N-representability conditions along a potential curve: starting from three C–N σ bonds of the molecule CN1CC12CC2

We compare three geometries.
A. The molecule C₅H₉N (SMILES CN1CC12CC2, with its heavy atoms numbered from the left). Bond lengths in Å: C1–N 1.44; N–C3 1.46; N–C4 1.42.
B. The molecule C₅H₉N, with its C1–N bond stretched from 1.44 to 2.40 Å. Bond lengths in Å: N–C3 1.46; N–C4 1.42.
C. The molecule C₅H₉N, with its C1–N bond stretched from 1.44 to 3.55 Å. Bond lengths in Å: N–C3 1.46; N–C4 1.42.

We keep 6 electrons in 6 atom-centred combinations of RHF/6-31G orbitals, and freeze the other 40. They are 1 = sp(N→C4), 2 = sp(C4→N), 3 = sp(N→C3), 4 = sp(C3→N), 5 = sp(C1→N), 6 = sp(N→C1). At B, 6 = p(N→C1). At C, 5 = p(C1→N) and 6 = p(N→C1).

H = Σ h_pq E_pq + ½ Σ (pq|rs)(E_pq E_rs − δ_qr E_ps), where E_pq = a_p†a_q + b_p†b_q, and a and b annihilate up and down electrons. Our bounds are for this finite model, defined by these rounded integrals, with h_pq = h_qp, (pq|rs) = (qp|rs) = (rs|pq) and all others zero. Repulsion integrals under 15 were replaced by their mean field. All energies are in millihartree. H leaves out the nuclear repulsion and the frozen electrons' energy, which change with the geometry, so only the gaps can be compared between geometries. Each integral is given at A/B/C.
h11 = −3381/−3142/−3046, h22 = −2384/−2320/−2285, h33 = −3347/−3132/−3034, h44 = −2314/−2249/−2210, h55 = −2276/−1589/−1215, h66 = −3404/−2908/−2696, h12 = −432/−466/−467, h13 = −191/−209/−207, h14 = −157/−156/−140, h15 = −77/17/15, h16 = −137/−77/−23, h23 = −155/−139/−138, h24 = −150/−154/−156, h25 = −56/−10/1, h26 = −82/6/14, h34 = −397/−412/−412, h35 = −71/16/14, h36 = −122/−72/−21, h45 = −58/−11/0, h46 = −65/−2/12, h56 = −473/−49/5
(11|11) = 907/903/900, (11|22) = 506/503/502, (11|33) = 741/738/740, (11|44) = 393/391/392, (11|55) = 391/253/174, (11|66) = 752/678/658, (22|22) = 801/803/804, (22|33) = 410/408/409, (22|44) = 347/346/347, (22|55) = 266/199/156, (22|66) = 392/384/383, (33|33) = 891/887/883, (33|44) = 481/477/476, (33|55) = 392/253/174, (33|66) = 749/674/653, (44|44) = 757/758/759, (44|55) = 258/193/148, (44|66) = 376/367/366, (55|55) = 763/592/533, (55|66) = 515/295/186, (66|66) = 956/707/642
(13|13) = 71/70/70, (16|16) = 75/61/56, (36|36) = 75/58/53
(11|13) = 52/50/48, (11|14) = 20/20/19, (11|15) = 23/0/0, (11|16) = 29/0/0, (11|23) = 15/15/15, (11|35) = 16/0/0, (11|36) = −27/0/0, (11|46) = 17/0/0, (11|56) = 0/−21/−19, (22|12) = 17/18/20, (22|13) = 40/39/38, (22|15) = 16/0/0, (22|16) = 22/0/0, (22|26) = −21/−17/0, (33|12) = −15/0/0, (33|13) = 55/53/51, (33|14) = 16/17/17, (33|15) = 17/0/0, (33|16) = −24/0/0, (33|23) = 18/18/18, (33|26) = 17/0/0, (33|35) = 22/0/0, (33|36) = 30/0/0, (33|56) = 0/−21/−19, (44|13) = 41/40/39, (44|34) = 16/17/18, (44|35) = 15/0/0, (44|36) = 22/0/0, (44|46) = −17/0/0, (55|26) = 16/0/0, (55|56) = 19/0/0, (66|12) = −19/0/0, (66|13) = 0/18/21, (66|14) = 17/15/0, (66|16) = 16/18/0, (66|23) = 16/0/0, (66|26) = 27/0/0, (66|34) = −17/0/0, (66|36) = 0/16/0, (66|46) = 25/0/0, (66|56) = 0/−16/−16
(16|36) = 0/16/19

We want one set of conditions that bounds the energy E of the lowest singlet well at all three geometries. Which are needed where? The variational 2-RDM (two-electron reduced density matrix) lower bound, or bootstrap, is a semidefinite program. Its unknowns are the one- and two-body moments (expectation values), and it minimizes ⟨H⟩ under conditions that the true state meets. The moments that it finds, the minimizer, need not be those of any state. They can be taken real, and averaged over spin rotations. We start with the sum rules ⟨N⟩ = 6, ⟨E_pq N⟩ = 6⟨E_pq⟩ and ⟨S²⟩ = 0, and with ⟨O†O⟩ ≥ 0 for every O that removes two electrons (the P condition), adds two (Q) or moves one (G). At each step we try further conditions, going on to larger ones, up to a limit, if none gains much. We shortlist them by their results, and from that list keep the cheapest that lowers the largest gap at least three quarters as much as the best.

For orbital 1, say, α1 = a1†a1, β1 = b1†b1, α1′ = 1 − α1, and S1 is its spin. Numbers are computed in floating point unless they are called proved. Proved bounds are rounded outwards. Unproved energies and gains can be off by 1 in their last digit, as we round them so that they add up. Working uses the printed numbers, an expectation value given without working uses the unrounded moments, and a 0 may be a small number rounded.

The upper bounds come from trial states. Their main configurations are given as the number of electrons in each orbital, with their weights rounded down.
At A, the lowest singlet eigenvector is at −12496.495, with 111111 19.5%, 111102 9.6%, 201111 9.0%, 112011 8.8%, 021111 4.8%, 111120 4.6%.
At B, the lowest singlet eigenvector is at −10825.848, with 111111 27.3%, 201111 12.4%, 112011 12.0%, 021111 6.8%, 110211 6.4%, 111102 4.9%.
At C, the lowest singlet eigenvector is at −10272.224, with 111111 32.9%, 201111 14.5%, 112011 14.0%, 021111 8.4%, 110211 7.9%, 202011 4.8%.

Step 1. P, Q and G leave gaps of 4.508, 6.372 and 7.047.

We look at A. We show a few of the moments, rounded, in units of 10⁻⁴. We mostly pick ones that differ a lot from the trial state's, or that a test below depends on.
moment | meaning | trial state | minimizer
S1·S3 | spin correlation of sp(N→C4) and sp(N→C3) | 75 | 129
S1·S4 | spin correlation of sp(N→C4) and sp(C3→N) | −126 | −163
S2·S3 | spin correlation of sp(C4→N) and sp(N→C3) | −127 | −164
S3·S6 | spin correlation of sp(N→C3) and sp(N→C1) | 111 | 144
S4·S5 | spin correlation of sp(C3→N) and sp(C1→N) | 108 | 145
E41 | an electron from sp(N→C4) to sp(C3→N) | 167 | 178
E42 | an electron from sp(C4→N) to sp(C3→N) | 1073 | 1098
Against the trial state, the minimizer changes the terms of H that move no electrons by −8.13. Among the others, it saves most on moving an electron from sp(C4→N) to sp(C3→N) (−0.74), then an electron from sp(N→C4) to sp(C3→N) (−0.31), then an electron from sp(C4→N) to sp(N→C3) (−0.25).

We look at B.
moment | meaning | trial state | minimizer
S1·S6 | spin correlation of sp(N→C4) and p(N→C1) | 188 | 316
S2·S5 | spin correlation of sp(C4→N) and sp(C1→N) | 169 | 293
S2·S6 | spin correlation of sp(C4→N) and p(N→C1) | −205 | −317
S5·S6 | spin correlation of sp(C1→N) and p(N→C1) | −5909 | −5966
E42 | an electron from sp(C4→N) to sp(C3→N) | 973 | 991
Against the trial state, the minimizer changes the terms of H that move no electrons by −12.08. Among the others, it saves most on moving an electron from sp(C4→N) to sp(C3→N) (−0.57), then an electron from sp(C4→N) to sp(N→C3) (−0.54), then an electron from sp(N→C4) to sp(C3→N) (−0.54).

To find the numbered tests, we scan thousands of simple inequalities at the minimizer, and pick a few that it breaks, favouring short ones with a large estimated gain.

Erdahl's T2 condition is ⟨O†O + OO†⟩ ≥ 0 for any sum O of products of a creator followed by two annihilators. The three-body terms cancel.
(1) This tests the spins and occupations of sp(C3→N), sp(C1→N) and p(N→C1) with the T2 operators u = b6†a5a6, v = b2†a2a5 and w = b4†a4a5, writing (u,v) for ⟨u†v + vu†⟩.
(u,u) = ⟨α5α6β6′ + α5′α6′β6⟩ = ⟨β6 + α5α6 − α5β6 − α6β6⟩ = 5405 + 30 − 4007 − 1426 = 2
(v,v) = ⟨α2β2′α5 + α2′β2α5′⟩ = ⟨β2 − α2β2 + α2α5 − β2α5⟩ = 4477 − 1514 + 2109 − 1914 = 3158
(w,w) = ⟨α4β4′α5 + α4′β4α5′⟩ = ⟨β4 − α4β4 + α4α5 − β4α5⟩ = 4474 − 1463 + 2107 − 1898 = 3220
(u,v) = ⟨a2†b6†b2a6⟩ = 212
(u,w) = ⟨a4†b6†b4a6⟩ = 222
(v,w) = ⟨−a2†b4†b2a4⟩ = 58
For O = 15u − v − w, (O,O) = 225(2) + 3158 + 3220 − 30(212) − 30(222) + 2(58) = −6076, which is impossible. The trial state gives 2741.

We look at C.
moment | meaning | trial state | minimizer
S1·S6 | spin correlation of sp(N→C4) and p(N→C1) | 269 | 458
S2·S5 | spin correlation of sp(C4→N) and p(C1→N) | 264 | 454
S3·S6 | spin correlation of sp(N→C3) and p(N→C1) | 298 | 492
S5·S6 | spin correlation of p(C1→N) and p(N→C1) | −7052 | −7099
E41 | an electron from sp(N→C4) to sp(C3→N) | 151 | 163
Against the trial state, the minimizer changes the terms of H that move no electrons by −13.24. Among the others, it saves most on moving an electron from sp(N→C4) to sp(C3→N) (−0.36), then an electron from sp(C4→N) to sp(N→C3) (−0.33), then a pair from sp(N→C4) to sp(N→C3) (−0.30).

(2) This tests the spins and occupations of sp(C3→N), p(C1→N) and p(N→C1) with the T2 operators u = b5†a5a6, v = b2†a2a6 and w = b4†a4a6.
(u,u) = ⟨α5β5′α6 + α5′β5α6′⟩ = ⟨β5 − α5β5 + α5α6 − β5α6⟩ = 4905 − 151 + 5 − 4737 = 22
(v,v) = ⟨α2β2′α6 + α2′β2α6′⟩ = ⟨β2 − α2β2 + α2α6 − β2α6⟩ = 4509 − 1528 + 2148 − 2456 = 2673
(w,w) = ⟨α4β4′α6 + α4′β4α6′⟩ = ⟨β4 − α4β4 + α4α6 − β4α6⟩ = 4499 − 1469 + 2134 − 2462 = 2702
(u,v) = ⟨−a2†b5†b2a5⟩ = 303
(u,w) = ⟨−a4†b5†b4a5⟩ = 322
(v,w) = ⟨−a2†b4†b2a4⟩ = 70
For O = 10u − v − w, (O,O) = 100(22) + 2673 + 2702 − 20(303) − 20(322) + 2(70) = −4785, which is impossible. The trial state gives 2567.

T1 is like T2, but for products of three annihilators.
(3) This tests the amplitude for moving an electron from sp(C4→N) to sp(N→C3) with the T1 operators u = a1a2b6, v = a1a3b6 and w = b1a2a6.
(u,u) = ⟨α1α2β6 + α1′α2′β6′⟩ = ⟨1 − α1 − α2 − β6 + α1α2 + α1β6 + α2β6⟩ = 27
(v,v) = ⟨α1α3β6 + α1′α3′β6′⟩ = ⟨1 − α1 − α3 − β6 + α1α3 + α1β6 + α3β6⟩ = 2112
(w,w) = ⟨β1α2α6 + β1′α2′α6′⟩ = ⟨1 − β1 − α2 − α6 + β1α2 + β1α6 + α2α6⟩ = 2664
(u,v) = ⟨−a3†a2 + a3†a2α1 + a3†a2β6⟩ = 225
(u,w) = ⟨−a1†b6†b1a6⟩ = 306
(v,w) = 0
For O = 10u − v − w, (O,O) = 100(27) + 2112 + 2664 − 20(225) − 20(306) + 2(0) = −3144, which is impossible. The trial state gives 1017. Mixing in 3144/4161 ≈ 76% of the trial state would repair it, so alone it can close at most that much of the gap.

Braces limit O to some orbitals. Three sets in braces give the orbitals for each of O's three factors. Doublet or quartet limits O to that spin. We can ask that a few orbitals have a positive reduced density matrix, with only the electron numbers and spins that the other orbitals can complete. Its higher moments are new unknowns, shared with any other condition on those orbitals.
A condition's cost is its number of Lagrange multipliers: one for an equation or inequality, and r(r + 1)/2 for each spin block with r rows, which makes 2034 for P, Q and G. Its gain is the rise in the bound when we add it and solve again.
To search for good orbitals for a type of condition, we estimate the gains of many choices at one geometry, solve with up to three of the most promising, and list the best at that geometry. Other candidates may just take the orbitals of a numbered test. In all we solve with 15 conditions, and list 11.
condition | cost | gain at A | gain at B | gain at C | largest gap
(3) alone | 1 | 0.000 | 0.053 | 0.638 | 6.409
(1) with any coefficients | 6 | 0.000 | 0.508 | 1.480 | 5.864
(2) with any coefficients | 6 | 0.000 | 0.000 | 0.631 | 6.416
T1 on {1}{6}{2,3} | 13 | 0.000 | 0.111 | 0.786 | 6.261
T2 on {1,2} | 39 | 0.000 | 0.000 | 0.000 | 7.047
density matrix of {2,5,6} | 105 | 0.162 | 0.383 | 0.737 | 6.310
density matrix of {3,5,6} | 105 | 0.155 | 0.374 | 0.887 | 6.160
T2 on {2,4,6}†{5}{2,4,6} | 216 | 0.237 | 0.731 | 1.560 | 5.641
T2 on {2,4,5}†{6}{2,4,5} | 216 | 0.015 | 0.000 | 0.696 | 6.372
quartet T2 on {3,4,5,6} | 300 | 0.487 | 0.635 | 1.008 | 6.039
density matrices of {1,5,6}, {2,5,6} and {3,5,6} | 315 | 0.370 | 0.636 | 1.263 | 5.784
We keep (1) with any coefficients, and the gaps become 4.508, 5.864 and 5.567.

Step 2. The largest gap is at B.
moment | meaning | trial state | minimizer
S1·S2 | spin correlation of sp(N→C4) and sp(C4→N) | −4290 | −4357
S2·S5 | spin correlation of sp(C4→N) and sp(C1→N) | 169 | 270
S2·S6 | spin correlation of sp(C4→N) and p(N→C1) | −205 | −308
E41 | an electron from sp(N→C4) to sp(C3→N) | 122 | 142
E42 | an electron from sp(C4→N) to sp(C3→N) | 973 | 992

(4) This tests the amplitude for moving two electrons from sp(N→C4) and sp(C4→N) to sp(N→C3) and sp(C3→N) with the T1 operators u = a1a2a6, v = a3a4a6 and w = a1a4a5.
(u,u) = ⟨α1α2α6 + α1′α2′α6′⟩ = ⟨1 − α1 − α2 − α6 + α1α2 + α1α6 + α2α6⟩ = 29
(v,v) = ⟨α3α4α6 + α3′α4′α6′⟩ = ⟨1 − α3 − α4 − α6 + α3α4 + α3α6 + α4α6⟩ = 20
(w,w) = ⟨α1α4α5 + α1′α4′α5′⟩ = ⟨1 − α1 − α4 − α5 + α1α4 + α1α5 + α4α5⟩ = 2487
(u,v) = ⟨a3†a4†a2a1⟩ = −29
(u,w) = ⟨a2†a6†a5a4⟩ = 250
(v,w) = ⟨a3†a6†a5a1⟩ = −136
For O = 20u + 15v − w, (O,O) = 400(29) + 225(20) + 2487 + 600(−29) − 40(250) − 30(−136) = −4733, which is impossible. The trial state gives 1079. So alone it can close at most 4733/5812 ≈ 81% of the gap.

T2′ extends T2 by letting each of its two squares add its own single annihilators, on any of the same orbitals, to O.
We solve with 21 conditions, and list 11.
condition | cost | gain at A | gain at B | gain at C | largest gap
(4) alone | 1 | 0.000 | 0.211 | 0.079 | 5.653
(4) with any coefficients | 6 | 0.010 | 0.272 | 0.539 | 5.592
quartet T2 on {4,5}†{3,5,6}{4,5,6} | 78 | 0.069 | 0.048 | 0.072 | 5.816
density matrix of {1,5,6} | 105 | 0.096 | 0.076 | 0.053 | 5.788
T2′ on {6}†{1,3}{2,4,6} | 274 | 0.149 | 0.312 | 0.738 | 5.552
density matrices of {1,2,3}, {3,5,6} and {4,5,6} | 315 | 0.594 | 0.127 | 0.309 | 5.737
density matrices of {1,2,3}, {1,5,6} and {3,5,6} | 315 | 0.716 | 0.221 | 0.345 | 5.643
T2′ on {2,3,4}†{5}{2,5,6} | 346 | 0.129 | 0.165 | 0.184 | 5.699
quartet T2 on {1,2,3,6}†{2,4,5,6}{3,4,5,6} | 820 | 0.937 | 1.171 | 0.756 | 4.811
density matrix of {1,3,5,6} | 860 | 1.642 | 1.866 | 1.328 | 4.239
T1 on {1,2,3,4,6} | 875 | 1.680 | 2.397 | 2.947 | 3.467
We keep T1 on {1,2,3,4,6}, and the gaps become 2.828, 3.467 and 2.620.

Step 3. The largest gap is at B.
moment | meaning | trial state | minimizer
S1·S6 | spin correlation of sp(N→C4) and p(N→C1) | 188 | 243
S2·S5 | spin correlation of sp(C4→N) and sp(C1→N) | 169 | 225
S2·S6 | spin correlation of sp(C4→N) and p(N→C1) | −205 | −261
E41 | an electron from sp(N→C4) to sp(C3→N) | 122 | 136
E65 | an electron from sp(C1→N) to p(N→C1) | 7680 | 7682

We solve with 11 conditions, and list 6.
condition | cost | gain at A | gain at B | gain at C | largest gap
T2′ on {1,2} | 81 | 0.000 | 0.000 | 0.000 | 3.467
T2′ on {2,3,4}†{5,6}{5,6} | 259 | 0.017 | 0.029 | 0.101 | 3.438
density matrices of {1,5,6}, {3,5,6} and {4,5,6} | 315 | 0.299 | 0.041 | 0.092 | 3.426
density matrices of {1,2,3}, {1,2,4} and {1,2,5} | 315 | 0.000 | 0.003 | 0.000 | 3.464
T2′ on {2,5,6} | 606 | 0.012 | 0.000 | 0.004 | 3.467
density matrix of {1,3,5,6} | 860 | 1.285 | 1.492 | 1.031 | 1.975
We keep the density matrix of {1,3,5,6}, and the gaps become 1.543, 1.975 and 1.589.

Step 4. The largest gap is at B.
moment | meaning | trial state | minimizer
S1·S5 | spin correlation of sp(N→C4) and sp(C1→N) | −216 | −246
S2·S6 | spin correlation of sp(C4→N) and p(N→C1) | −205 | −234
S3·S5 | spin correlation of sp(N→C3) and sp(C1→N) | −246 | −279
E41 | an electron from sp(N→C4) to sp(C3→N) | 122 | 132
E42 | an electron from sp(C4→N) to sp(C3→N) | 973 | 990

We solve with 22 conditions, and list 11.
condition | cost | gain at A | gain at B | gain at C | largest gap
T2′ on {1,2,3,4}†{6}{5,6} | 310 | 0.000 | 0.013 | 0.163 | 1.962
density matrices of {1,2,3}, {1,2,4} and {1,2,5} | 315 | 0.016 | 0.071 | 0.091 | 1.904
T2′ on {1,2,3} | 606 | 0.000 | 0.000 | 0.000 | 1.975
quartet T2 on {1,3,4,5}†{2,4,5,6}{3,4,5,6} | 820 | 0.020 | 0.080 | 0.049 | 1.895
density matrix of {3,4,5,6} | 860 | 0.195 | 0.236 | 0.156 | 1.739
T1 on {1,3,4,5,6} | 875 | 0.104 | 0.152 | 0.138 | 1.823
density matrices of {1,2,5,6} and {3,4,5,6} | 1720 | 0.444 | 0.439 | 0.274 | 1.536
quartet T2 on {1,2,4,5}†{1,3,4,5,6}{2,3,4,5,6} | 1830 | 0.236 | 0.333 | 0.190 | 1.642
all of T1 | 2695 | 0.794 | 0.890 | 0.678 | 1.085
T2′ on {3,4,5,6} | 2928 | 0.015 | 0.073 | 0.069 | 1.902
T2′ on {1,2,3,4,5,6}†{3,5,6}{4,5,6} | 5322 | 0.147 | 0.213 | 0.237 | 1.762
We keep all of T1, and the gaps become 0.749, 1.085 and 0.911.

Step 5. The largest gap is at B.
moment | meaning | trial state | minimizer
S1·S5 | spin correlation of sp(N→C4) and sp(C1→N) | −216 | −236
S2·S6 | spin correlation of sp(C4→N) and p(N→C1) | −205 | −225
S3·S5 | spin correlation of sp(N→C3) and sp(C1→N) | −246 | −268
E31 | an electron from sp(N→C4) to sp(N→C3) | −963 | −954
E42 | an electron from sp(C4→N) to sp(C3→N) | 973 | 983

We solve with 12 conditions, and list 8.
condition | cost | gain at A | gain at B | gain at C | largest gap
density matrices of {1,2,3}, {1,2,4}, {1,2,5} and {1,2,6} | 420 | 0.004 | 0.028 | 0.035 | 1.057
density matrix of {2,3,4,6} | 860 | 0.105 | 0.110 | 0.064 | 0.975
quartet T2 on {1,3,4,5,6}†{1,3,4,6}{2,3,4,6} | 1275 | 0.013 | 0.088 | 0.011 | 0.997
density matrices of {2,3,4,5} and {2,3,4,6} | 1720 | 0.141 | 0.172 | 0.106 | 0.913
density matrices of {1,2,3,4} and {2,3,4,5} | 1720 | 0.263 | 0.490 | 0.429 | 0.595
T2′ on {2,3,4,6} | 2928 | 0.010 | 0.014 | 0.000 | 1.071
T2′ on {1,2,3,4,5}†{1,2,3,4}{1,2,3,4} | 4560 | 0.011 | 0.013 | 0.052 | 1.072
T2′ on {1,2,3,4,5,6}†{1,2,3,5}{1,3,4,5} | 13155 | 0.473 | 0.769 | 0.697 | 0.316
We keep T2′ on {1,2,3,4,5,6}†{1,2,3,5}{1,3,4,5}, and the gaps become 0.276, 0.316 and 0.214.

The non-parallelity error, the largest gap less the smallest, has gone from 2.539 to 0.102. For comparison, P, Q and G would leave 0.833, 1.464 and 1.194 with all of T1 at a cost of 2695, or 0.092, 0.150 and 0.106 with all of T2′ at a cost of 30201.

For the conditions that we kept, the Lagrange multipliers write H as a constant plus terms with nonnegative expectation values (a sum-of-squares certificate, too long to print). Rounding them and the trial states, checking in exact arithmetic and rounding the result outwards proves −12496.772 ≤ E(A) ≤ −12496.495, −10826.166 ≤ E(B) ≤ −10825.848 and −10272.439 ≤ E(C) ≤ −10272.224.
Evaluating the certificate in the trial state shows where the remaining gap at B is, rounded so as to add up: 0.008 in P, 0.006 in Q, 0.114 in G, 0.023 in the density matrix of {1,3,5,6}, 0.057 in all of T1 and 0.108 in T2′ on {1,2,3,4,5,6}†{1,2,3,5}{1,3,4,5}. The other conditions have under 0.001 each.